Bounding an observable with 2-RDM conditions: 8 electrons in 7 orbitals of the cation [CH2+]OC with its C1–O–C3 angle at 180°

The cation C₂H₅O⁺ (SMILES [CH2+]OC, with its heavy atoms numbered from the left), with its C1–O–C3 angle set to 180°. Its heavy atoms lie in the xy plane. Bond lengths in Å: C1–O 1.23; O–C3 1.40; C1–H4 1.09. We keep 8 electrons in 7 atom-centred combinations of RHF/cc-pVDZ orbitals, and freeze the other 16. They are 1 = sp(O→C3), 2 = sp(C3→O), 3 = p(O), 4 = sp(C1→H4), 5 = s(H4), 6 = pz(C1), 7 = pz(O).

H = Σ h_pq E_pq + ½ Σ (pq|rs)(E_pq E_rs − δ_qr E_ps), where E_pq = a_p†a_q + b_p†b_q, and a and b annihilate up and down electrons. Our bounds are for this finite model, defined by these rounded integrals, with h_pq = h_qp, (pq|rs) = (qp|rs) = (rs|pq) and all others zero. Repulsion integrals under 3 were replaced by their mean field. All energies are in millihartree.
h11 = −5345, h22 = −3053, h33 = −4798, h44 = −3478, h55 = −2646, h66 = −3299, h77 = −4831, h12 = −526, h13 = −26, h14 = 13, h15 = −36, h23 = −20, h24 = −7, h25 = −23, h34 = −108, h35 = −1, h45 = −403, h67 = −91
(11|11) = 1076, (11|22) = 530, (11|33) = 802, (11|44) = 309, (11|55) = 227, (11|66) = 324, (11|77) = 813, (22|22) = 714, (22|33) = 414, (22|44) = 211, (22|55) = 171, (22|66) = 222, (22|77) = 415, (33|33) = 801, (33|44) = 357, (33|55) = 255, (33|66) = 363, (33|77) = 732, (44|44) = 837, (44|55) = 512, (44|66) = 624, (44|77) = 354, (55|55) = 808, (55|66) = 378, (55|77) = 250, (66|66) = 625, (66|77) = 373, (77|77) = 827
(12|12) = 14, (13|13) = 113, (17|17) = 114, (23|23) = 8, (27|27) = 7, (34|34) = 4, (37|37) = 41, (45|45) = 17, (46|46) = 70, (56|56) = 4, (67|67) = 6
(11|12) = 6, (11|13) = −3, (11|14) = 15, (11|15) = 12, (11|24) = −4, (11|34) = −8, (11|35) = 10, (11|45) = −6, (11|67) = −27, (22|12) = 7, (22|14) = 6, (22|15) = 6, (22|67) = −5, (33|12) = 4, (33|13) = 5, (33|14) = 5, (33|15) = 7, (33|23) = 3, (33|24) = −4, (33|35) = 8, (33|45) = −7, (33|67) = −12, (44|12) = 3, (44|13) = 6, (44|14) = −9, (44|15) = −4, (44|23) = 4, (44|24) = 6, (44|34) = −17, (44|45) = 11, (44|67) = −9, (55|12) = 3, (55|13) = 9, (55|14) = −6, (55|15) = −7, (55|23) = 5, (55|24) = 4, (55|25) = −4, (55|34) = −9, (55|35) = 4, (55|45) = 33, (55|67) = −5, (66|12) = 4, (66|14) = −5, (66|24) = 4, (66|34) = −5, (66|35) = −3, (66|45) = −9, (66|67) = −3, (77|12) = 3, (77|14) = 5, (77|15) = 7, (77|24) = −4, (77|35) = 7, (77|45) = −7, (77|67) = −14
(13|14) = −7, (13|15) = 3, (13|23) = 14, (13|35) = 3, (16|17) = −12, (16|46) = −5, (17|26) = 3, (17|27) = 13, (17|46) = 5, (27|46) = 3, (34|67) = 3, (36|46) = −3, (37|46) = 4, (46|47) = −5

We want two-sided bounds on A = n2, the number of electrons in sp(C3→O), in the lowest singlet. Which conditions matter for it? The variational 2-RDM (two-electron reduced density matrix) lower bound, or bootstrap, is a semidefinite program. Its unknowns are the one- and two-body moments (expectation values), and it minimizes ⟨H⟩ under conditions that the true state meets. The moments that it finds, the minimizer, need not be those of any state. They can be taken real, and averaged over spin rotations and the changes of orbitals' signs that leave H unchanged. We start with the sum rules ⟨N⟩ = 8, ⟨E_pq N⟩ = 8⟨E_pq⟩ and ⟨S²⟩ = 0, and with ⟨O†O⟩ ≥ 0 for every O that removes two electrons (the P condition), adds two (Q) or moves one (G). To bound A, we minimize ⟨A⟩ or ⟨−A⟩ instead, with the ceiling ⟨H⟩ ≤ −22262.36, which is just above the energy of the trial state. At each step we try further conditions, going on to larger ones, up to a limit, if none gains much. We shortlist them by their results, and from that list keep the cheapest that narrows the range at least two thirds as much as the best. Tables also give the gain in the energy bound.

For orbital 1, say, α1 = a1†a1, β1 = b1†b1, α1′ = 1 − α1, n1 = E11, m1 = 2 − n1, q1 = n1 − 1, S1 is its spin, and s1 projects on single occupation. A configuration lists the number of electrons in each orbital. We compare with a trial state, here the lowest singlet eigenvector, at −22262.370. Its main configurations, with their weights rounded down, are 2021111 15.2%, 2021102 12.6%, 1121102 11.9%, 1121111 10.7%, 2022011 7.4%, 2022002 7.2%. Numbers are computed in floating point unless they are called proved. Proved bounds are rounded outwards. Unproved energies and gains can be off by 1 in their last digit, as we round them so that they add up. Working uses the printed numbers, an expectation value given without working uses the unrounded moments, and a 0 may be a small number rounded.

The trial state has ⟨A⟩ = 0.5213. Adding λA to H, made Hermitian, would change its energy by λ⟨A⟩ − ½χλ² to second order, with χ = 0.553 per hartree. So actual states with a small extra energy g can shift ⟨A⟩ by about √(2χg). P, Q and G bound the energy by −22268.444, which is g = 6.084 below the ceiling, and that suggests a range of ±0.0820. Diagonalizing H + λA for all λ shows that actual singlet states within that g shift it by −0.0803 and +0.0836 at most.

Step 1. The range is 0.4459 to 0.6100, a width of 0.1641. We always look at the end that is further from the trial state's value. Here that is the upper end, the minimizer of ⟨−A⟩. We show a few of the moments, rounded, in units of 10⁻⁴. We mostly pick ones that differ a lot from the trial state's, or that A or a test below depends on.
moment | meaning | trial state | minimizer
n2 | electrons in sp(C3→O) | 5213 | 6100
q1 | excess electrons in sp(O→C3) | 4813 | 3980
q2 | excess electrons in sp(C3→O) | −4787 | −3900
q4q6 | excess electrons in sp(C1→H4) times excess electrons in pz(C1) | −1131 | −1283
q4q7 | excess electrons in sp(C1→H4) times excess electrons in pz(O) | 1119 | 1280
S5·S6 | spin correlation of s(H4) and pz(C1) | −118 | −191
E21 | an electron from sp(O→C3) to sp(C3→O) | 8645 | 9001
Against the trial state, the minimizer changes the terms of H that move no electrons by +29.58. Among the others, it saves most on moving an electron from sp(O→C3) to sp(C3→O) (−37.23).

In the first two steps we search separately for broken equations ⟨[H, E_pq]⟩ = 0, and may reserve a numbered test for one of them, even if other kinds of test promise more. To find the other numbered tests, we scan thousands of simple inequalities at the minimizer, and pick a few that it breaks, favouring short ones with a large estimated gain.

(1) An eigenstate's energy doesn't change to first order when sp(C3→O) is rotated into sp(O→C3), so ⟨[H, E12]⟩ = 0. We write out the commutator's largest terms, with the moments as plain numbers, and add the others last.
⟨[H, E12]⟩ = ⟨−449 E21 + 519 q1 − 519 q2 + 398 E21q7 − 518 E21m1 + 107 E71E27 + 102 E21q6 + …⟩ = −449(0.9001) + 519(0.398) − 519(−0.39) + 398(0.4597) − 518(0.2446) + 107(−0.6635) + 102(−0.4595) + (−71.95) ≈ −128.73, which is impossible.

Erdahl's T1 condition is ⟨O†O + OO†⟩ ≥ 0 for any sum O of products of three annihilators. The three-body terms cancel.
(2) This tests the amplitude for moving an electron from pz(C1) to pz(O) with the T1 operators u = a4a5a6, v = a4a5a7 and w = a2a5a6, writing (u,v) for ⟨u†v + vu†⟩.
(u,u) = ⟨α4α5α6 + α4′α5′α6′⟩ = ⟨1 − α4 − α5 − α6 + α4α5 + α4α6 + α5α6⟩ = 23
(v,v) = ⟨α4α5α7 + α4′α5′α7′⟩ = ⟨1 − α4 − α5 − α7 + α4α5 + α4α7 + α5α7⟩ = 180
(w,w) = ⟨α2α5α6 + α2′α5′α6′⟩ = ⟨1 − α2 − α5 − α6 + α2α5 + α2α6 + α5α6⟩ = 3262
(u,v) = ⟨−a7†a6 + a7†a6α4 + a7†a6α5⟩ = 68
(u,w) = ⟨−a4†a2 + a4†a2α5 + a4†a2α6⟩ = −209
(v,w) = ⟨a4†a7†a6a2⟩ = 150
For O = 13u − 5v + w, (O,O) = 169(23) + 25(180) + 3262 − 130(68) + 26(−209) − 10(150) = −4125, which is impossible. The trial state gives 507.

T2 is like T1, but for products of a creator followed by two annihilators.
(3) This tests the amplitude for moving an electron from pz(C1) to pz(O) with the T2 operators u = b7†a4a5, v = b6†a4a5 and w = b7†a2a4.
(u,u) = ⟨α4α5β7′ + α4′α5′β7⟩ = ⟨β7 + α4α5 − α4β7 − α5β7⟩ = 7458 + 175 − 4610 − 3011 = 12
(v,v) = ⟨α4α5β6′ + α4′α5′β6⟩ = ⟨β6 + α4α5 − α4β6 − α5β6⟩ = 2562 + 175 − 1387 − 1157 = 193
(w,w) = ⟨α2α4β7′ + α2′α4′β7⟩ = ⟨β7 + α2α4 − α2β7 − α4β7⟩ = 7458 + 1842 − 2394 − 4610 = 2296
(u,v) = ⟨b7†b6 − b7†b6α4 − b7†b6α5⟩ = 4087 − 2402 − 1758 = −73
(u,w) = ⟨−a5†a2α4 + a5†a2β7⟩ = −82 + 231 = 149
(v,w) = ⟨a5†b7†b6a2⟩ = 176
For O = 10u + 4v − w, (O,O) = 100(12) + 16(193) + 2296 + 80(−73) − 20(149) − 8(176) = −3644, which is impossible. The trial state gives 1348.

Braces limit O to some orbitals. Three sets in braces give the orbitals for each of O's three factors. Doublet or quartet limits O to that spin. The Brillouin conditions are ⟨[H, E_pq]⟩ = 0, which holds in any eigenstate.
A condition's cost is its number of Lagrange multipliers: one for an equation or inequality, and r(r + 1)/2 for each spin block with r rows, which makes 3724 for P, Q and G.
To search for good orbitals for a type of condition, we estimate the gains of many choices for the end that we look at, solve with up to three of the most promising, and list the best for that end. Other candidates may just take the orbitals of a numbered test. In all we solve with 17 conditions, and list 10.
condition | cost | energy gain | least ⟨A⟩ | greatest ⟨A⟩ | width
(1) alone | 1 | 0.000 | 0.5019 | 0.5536 | 0.0517
(3) alone | 1 | 0.507 | 0.4481 | 0.6055 | 0.1574
(2) with any coefficients | 6 | 0.686 | 0.4497 | 0.6047 | 0.1550
Brillouin conditions | 21 | 0.000 | 0.5084 | 0.5479 | 0.0395
T2 on {6,7}†{4}{2,5} | 46 | 0.628 | 0.4489 | 0.6044 | 0.1555
T1 on {5}{2,4}{6,7} | 46 | 1.158 | 0.4521 | 0.5997 | 0.1476
quartet T2 on {6,7}†{1,4,5,7}{2,4,5,7} | 210 | 0.846 | 0.4503 | 0.6027 | 0.1524
T1 on {4,5,6,7} | 220 | 0.639 | 0.4498 | 0.6053 | 0.1555
doublet T1 on {4,6}{5,6,7}{1,3,4,5,6} | 741 | 2.348 | 0.4609 | 0.5896 | 0.1287
T1 on {4,6}{1,5,6,7}{3,4,5,6} | 885 | 3.163 | 0.4674 | 0.5813 | 0.1139
The Brillouin conditions close 0% of the energy gap, but 76% of the range. We keep (1) alone.

Step 2. We look at the upper end, the minimizer of ⟨−A⟩.
moment | meaning | trial state | minimizer
n2 | electrons in sp(C3→O) | 5213 | 5536
q7 | excess electrons in pz(O) | 4694 | 5323
q4q6 | excess electrons in sp(C1→H4) times excess electrons in pz(C1) | −1131 | −1426
E76 | an electron from pz(C1) to pz(O) | 8357 | 7941
E13² | a pair from p(O) to sp(O→C3) | −42 | −172

(4) An eigenstate's energy doesn't change to first order when pz(O) is rotated into pz(C1), so ⟨[H, E67]⟩ = 0.
⟨[H, E67]⟩ = ⟨791 E76 − 442 E76n7 − 489 E76q1 − 240 E76m6 − 161 q7 + 161 q6 − 193 E76q2 + …⟩ = 791(0.7941) − 442(0.6775) − 489(0.3839) − 240(0.6778) − 161(0.5323) + 161(−0.5286) − 193(−0.3875) + 72.44 ≈ −45.3, which is impossible.

(5) This tests the amplitude for moving an electron from sp(C3→O) to sp(C1→H4) with the T1 operators u = a4a5b6, v = a4a5b7 and w = a2a5b6.
(u,u) = ⟨α4α5β6 + α4′α5′β6′⟩ = ⟨1 − α4 − α5 − β6 + α4α5 + α4β6 + α5β6⟩ = 11
(v,v) = ⟨α4α5β7 + α4′α5′β7′⟩ = ⟨1 − α4 − α5 − β7 + α4α5 + α4β7 + α5β7⟩ = 211
(w,w) = ⟨α2α5β6 + α2′α5′β6′⟩ = ⟨1 − α2 − α5 − β6 + α2α5 + α2β6 + α5β6⟩ = 3474
(u,v) = ⟨−b7†b6 + b7†b6α4 + b7†b6α5⟩ = 59
(u,w) = ⟨−a4†a2 + a4†a2α5 + a4†a2β6⟩ = −263
(v,w) = ⟨a4†b7†b6a2⟩ = 242
For O = 10u − 3v + w, (O,O) = 100(11) + 9(211) + 3474 − 60(59) + 20(−263) − 6(242) = −3779, which is impossible. The trial state gives 1307.

T2′ extends T2 by letting each of its two squares add its own single annihilators, on any of the same orbitals, to O.
We solve with 14 conditions, and list 8.
condition | cost | energy gain | least ⟨A⟩ | greatest ⟨A⟩ | width
(4) alone | 1 | 0.000 | 0.5069 | 0.5498 | 0.0429
(5) with any coefficients | 6 | 0.488 | 0.5019 | 0.5512 | 0.0493
Brillouin conditions | 21 | 0.000 | 0.5084 | 0.5479 | 0.0395
T1 on {5}{2,4}{6,7} | 46 | 1.158 | 0.5027 | 0.5490 | 0.0463
T2′ on {1,2} | 81 | 0.000 | 0.5019 | 0.5536 | 0.0517
quartet T1 on {2,3,4,5,6,7} | 210 | 1.848 | 0.5040 | 0.5488 | 0.0448
T2 on {6,7}†{2,4}{3,4,5} | 308 | 0.878 | 0.5028 | 0.5502 | 0.0474
quartet T2 on {4,6,7}†{1,4,5,6,7}{2,4,5,6,7} | 1035 | 1.359 | 0.5031 | 0.5486 | 0.0455
We keep (4) alone.

Step 3. We look at the upper end, the minimizer of ⟨−A⟩.
moment | meaning | trial state | minimizer
n2 | electrons in sp(C3→O) | 5213 | 5498
q4q6 | excess electrons in sp(C1→H4) times excess electrons in pz(C1) | −1131 | −1334
q4q7 | excess electrons in sp(C1→H4) times excess electrons in pz(O) | 1119 | 1328
S1·S6 | spin correlation of sp(O→C3) and pz(C1) | −101 | −217
E13² | a pair from p(O) to sp(O→C3) | −42 | −176

(6) This tests the amplitude for moving an electron from sp(C3→O) to sp(C1→H4) with the T2 operators u = b7†a4a5, v = b6†a4a5 and w = b7†a2a5.
(u,u) = ⟨α4α5β7′ + α4′α5′β7⟩ = ⟨β7 + α4α5 − α4β7 − α5β7⟩ = 14
(v,v) = ⟨α4α5β6′ + α4′α5′β6⟩ = ⟨β6 + α4α5 − α4β6 − α5β6⟩ = 210
(w,w) = ⟨α2α5β7′ + α2′α5′β7⟩ = ⟨β7 + α2α5 − α2β7 − α5β7⟩ = 3374
(u,v) = ⟨b7†b6 − b7†b6α4 − b7†b6α5⟩ = −63
(u,w) = ⟨a4†a2α5 − a4†a2β7⟩ = −265
(v,w) = ⟨−a4†b7†b6a2⟩ = −267
For O = 9u + 3v + w, (O,O) = 81(14) + 9(210) + 3374 + 54(−63) + 18(−265) + 6(−267) = −3376, which is impossible. The trial state gives 1356.

(7) This tests the amplitude for moving an electron from pz(C1) to pz(O) with the T1 operators u = a4a5b6, v = a4a5b7 and w = a2a4b6.
(u,u) = ⟨α4α5β6 + α4′α5′β6′⟩ = ⟨1 − α4 − α5 − β6 + α4α5 + α4β6 + α5β6⟩ = 15
(v,v) = ⟨α4α5β7 + α4′α5′β7′⟩ = ⟨1 − α4 − α5 − β7 + α4α5 + α4β7 + α5β7⟩ = 211
(w,w) = ⟨α2α4β6 + α2′α4′β6′⟩ = ⟨1 − α2 − α4 − β6 + α2α4 + α2β6 + α4β6⟩ = 2302
(u,v) = ⟨−b7†b6 + b7†b6α4 + b7†b6α5⟩ = 63
(u,w) = ⟨a5†a2 − a5†a2α4 − a5†a2β6⟩ = 189
(v,w) = ⟨−a5†b7†b6a2⟩ = −266
For O = 7u − 3v − w, (O,O) = 49(15) + 9(211) + 2302 − 42(63) − 14(189) + 6(−266) = −1952, which is impossible. The trial state gives 996.

We can ask that a few orbitals have a positive reduced density matrix, with only the electron numbers and spins that the other orbitals can complete. Its higher moments are new unknowns, shared with any other condition on those orbitals. A triangle inequality says that the probabilities of an occupation pattern on three spin orbitals and of its opposite have a nonnegative sum.
We solve with 16 conditions, and list 9.
condition | cost | energy gain | least ⟨A⟩ | greatest ⟨A⟩ | width
(6) alone | 1 | 0.369 | 0.5069 | 0.5478 | 0.0409
(7) alone | 1 | 0.194 | 0.5069 | 0.5482 | 0.0413
(7) with any coefficients | 6 | 0.441 | 0.5069 | 0.5481 | 0.0412
Brillouin conditions | 21 | 0.000 | 0.5084 | 0.5479 | 0.0395
density matrix of {3,4,5} | 105 | 0.381 | 0.5071 | 0.5484 | 0.0413
T2 on {6,7}†{2,5}{3,4,5} | 308 | 0.879 | 0.5076 | 0.5467 | 0.0391
all triangle inequalities | 728 | 0.009 | 0.5069 | 0.5498 | 0.0429
T1 on {2,3,4,5,6} | 875 | 2.486 | 0.5089 | 0.5420 | 0.0331
quartet T2 on {1,4,5,6,7} | 1275 | 1.755 | 0.5085 | 0.5443 | 0.0358
The Brillouin conditions close 0% of the energy gap, and 8% of the range. We keep T1 on {2,3,4,5,6}.

Step 4. We look at the upper end, the minimizer of ⟨−A⟩.
moment | meaning | trial state | minimizer
n2 | electrons in sp(C3→O) | 5213 | 5420
S1·S2 | spin correlation of sp(O→C3) and sp(C3→O) | −3156 | −3336
S1·S6 | spin correlation of sp(O→C3) and pz(C1) | −101 | −184
S1·S7 | spin correlation of sp(O→C3) and pz(O) | 94 | 169
E41 | an electron from sp(O→C3) to sp(C1→H4) | −513 | −653

(8) This tests the amplitude for moving two electrons from sp(C1→H4) and pz(C1) to s(H4) and pz(O) with the T2 operators u = b6†a1a2, v = b6†a1a5 and w = b7†a1a4.
(u,u) = ⟨α1α2β6′ + α1′α2′β6⟩ = ⟨β6 + α1α2 − α1β6 − α2β6⟩ = 2627 + 62 − 2074 − 604 = 11
(v,v) = ⟨α1α5β6′ + α1′α5′β6⟩ = ⟨β6 + α1α5 − α1β6 − α5β6⟩ = 2627 + 3035 − 2074 − 1166 = 2422
(w,w) = ⟨α1α4β7′ + α1′α4′β7⟩ = ⟨β7 + α1α4 − α1β7 − α4β7⟩ = 7400 + 4385 − 5295 − 4570 = 1920
(u,v) = ⟨a5†a2α1 − a5†a2β6⟩ = 330 − 143 = 187
(u,w) = ⟨−a2†b7†b6a4⟩ = −94
(v,w) = ⟨−a5†b7†b6a4⟩ = −1896
For O = 19u − 3v − 2w, (O,O) = 361(11) + 9(2422) + 4(1920) − 114(187) − 76(−94) + 12(−1896) = −3477, which is impossible. The trial state gives 3510.

Three-positivity is ⟨O†O⟩ ≥ 0 for every O with terms of degree one and three, with the three-body moments as new unknowns. The stability condition is ⟨[O†, [H, O]]⟩ ≥ 0 for every combination O of the E_pq, which keeps N and S and so can't lower the energy.
We solve with 18 conditions, and list 10. From a long list like this one we also drop some at random, but never the best of all for that end.
condition | cost | energy gain | least ⟨A⟩ | greatest ⟨A⟩ | width
(8) alone | 1 | 0.001 | 0.5089 | 0.5418 | 0.0329
(8) with any coefficients | 6 | 0.006 | 0.5089 | 0.5418 | 0.0329
Brillouin conditions | 21 | 0.029 | 0.5101 | 0.5405 | 0.0304
three-positivity on {1,2,6} | 1094 | 0.062 | 0.5089 | 0.5416 | 0.0327
stability condition | 1225 | 0.000 | 0.5089 | 0.5420 | 0.0331
T1 on {2,4,5,6}{1,2,4,6,7}{1,4,5,6,7} | 2556 | 0.985 | 0.5109 | 0.5388 | 0.0279
T1 on {2,3,4,5,6,7} | 2695 | 1.320 | 0.5115 | 0.5376 | 0.0261
quartet T2 on {1,2,3,4,5,6,7}†{1,4,5,6,7}{2,4,5,6,7} | 5565 | 1.811 | 0.5125 | 0.5355 | 0.0230
all of T1 | 6958 | 2.213 | 0.5137 | 0.5338 | 0.0201
T2′ on {1,6,7}†{1,4,6}{1,2,3,4,5,7} | 7140 | 0.981 | 0.5105 | 0.5389 | 0.0284
We keep quartet T2 on {1,2,3,4,5,6,7}†{1,4,5,6,7}{2,4,5,6,7}.

Step 5. We look at the upper end, the minimizer of ⟨−A⟩.
moment | meaning | trial state | minimizer
n2 | electrons in sp(C3→O) | 5213 | 5355
s2 | sp(C3→O) singly occupied | 4245 | 4445
S1·S6 | spin correlation of sp(O→C3) and pz(C1) | −101 | −163
S2·S7 | spin correlation of sp(C3→O) and pz(O) | −100 | −163
E13² | a pair from p(O) to sp(O→C3) | −42 | −127

(9) This tests the amplitude for moving two electrons from p(O) to sp(O→C3) and sp(C3→O) with the T1 operators u = a1a2b2, v = a1b1a5 and w = a2a3b3.
(u,u) = ⟨α1α2β2 + α1′α2′β2′⟩ = ⟨1 − α1 − α2 − β2 + α1α2 + α1β2 + α2β2⟩ = 9
(v,v) = ⟨α1β1α5 + α1′β1′α5′⟩ = ⟨1 − α1 − β1 − α5 + α1β1 + α1α5 + β1α5⟩ = 2455
(w,w) = ⟨α2α3β3 + α2′α3′β3′⟩ = ⟨α2 − α2α3′ − α2β3′ + α3′β3′⟩ = 2593
(u,v) = ⟨−a5†b1†b2a2⟩ = −127
(u,w) = ⟨−a1†b2†b3a3⟩ = −142
(v,w) = 0
For O = 19u + v + w, (O,O) = 361(9) + 2455 + 2593 + 38(−127) + 38(−142) + 2(0) = −1925, which is impossible. The trial state gives 2124.

We solve with 16 conditions, and list 10.
condition | cost | energy gain | least ⟨A⟩ | greatest ⟨A⟩ | width
Brillouin conditions | 21 | 0.005 | 0.5134 | 0.5346 | 0.0212
T1 on {1,2,3,5} | 220 | 0.076 | 0.5125 | 0.5348 | 0.0223
all triangle inequalities | 728 | 0.000 | 0.5125 | 0.5355 | 0.0230
density matrix of {1,2,3,5} | 902 | 0.135 | 0.5127 | 0.5341 | 0.0214
density matrix of {3,4,5,6} | 902 | 0.329 | 0.5131 | 0.5336 | 0.0205
T1 on {2,3,4,5,6,7} | 2695 | 0.534 | 0.5140 | 0.5329 | 0.0189
quartet T2 on {1,3,4,5,6,7} | 4095 | 0.353 | 0.5134 | 0.5341 | 0.0207
T2 on {3,4,5,6}†{4,5,6}{3,4,5,6,7} | 4236 | 0.090 | 0.5126 | 0.5349 | 0.0223
all of T1 | 6958 | 0.820 | 0.5145 | 0.5309 | 0.0164
T2′ on {1,3,4,5,6,7}†{4,5,6}{3,4,5,7} | 10263 | 0.540 | 0.5138 | 0.5327 | 0.0189
We keep all of T1.

Step 6. We look at the upper end, the minimizer of ⟨−A⟩.
moment | meaning | trial state | minimizer
n2 | electrons in sp(C3→O) | 5213 | 5309
S1·S6 | spin correlation of sp(O→C3) and pz(C1) | −101 | −137
S2·S7 | spin correlation of sp(C3→O) and pz(O) | −100 | −137
E41 | an electron from sp(O→C3) to sp(C1→H4) | −513 | −562
E13² | a pair from p(O) to sp(O→C3) | −42 | −81

We solve with 11 conditions, and list 7.
condition | cost | energy gain | least ⟨A⟩ | greatest ⟨A⟩ | width
Brillouin conditions | 21 | 0.000 | 0.5151 | 0.5302 | 0.0151
density matrix of {1,2,3,7} | 902 | 0.070 | 0.5146 | 0.5301 | 0.0155
stability condition | 1225 | 0.000 | 0.5145 | 0.5309 | 0.0164
quartet T2 on {3,4,5,7}†{1,4,5,6,7}{3,4,5,6,7} | 1830 | 0.028 | 0.5145 | 0.5307 | 0.0162
three-positivity on {1,2,3,7} | 5732 | 0.060 | 0.5146 | 0.5301 | 0.0155
T2 on {3,4,5,6,7}†{3,4,5}{3,4,5,6,7} | 6600 | 0.008 | 0.5145 | 0.5308 | 0.0163
T2 on {3,4,5,6,7}†{2,4,5,6,7}{3,4,5,6,7} | 17385 | 0.102 | 0.5148 | 0.5303 | 0.0155
We keep the Brillouin conditions.

For comparison, we add whole conditions to P, Q and G in place of ours.
condition | cost | energy gap | width | width with the Brillouin conditions too
all of T1 | 6958 | 1.375 | 0.0785 | 0.0185
all of T2′ | 74781 | 0.074 | 0.0193 | 0.0043

For the conditions that we kept, the Lagrange multipliers write A and −A as constants plus terms with nonnegative expectation values (sum-of-squares certificates, too long to print). Rounding them and the trial state, checking in exact arithmetic and rounding the result outwards proves 0.5151 ≤ ⟨A⟩ ≤ 0.5303.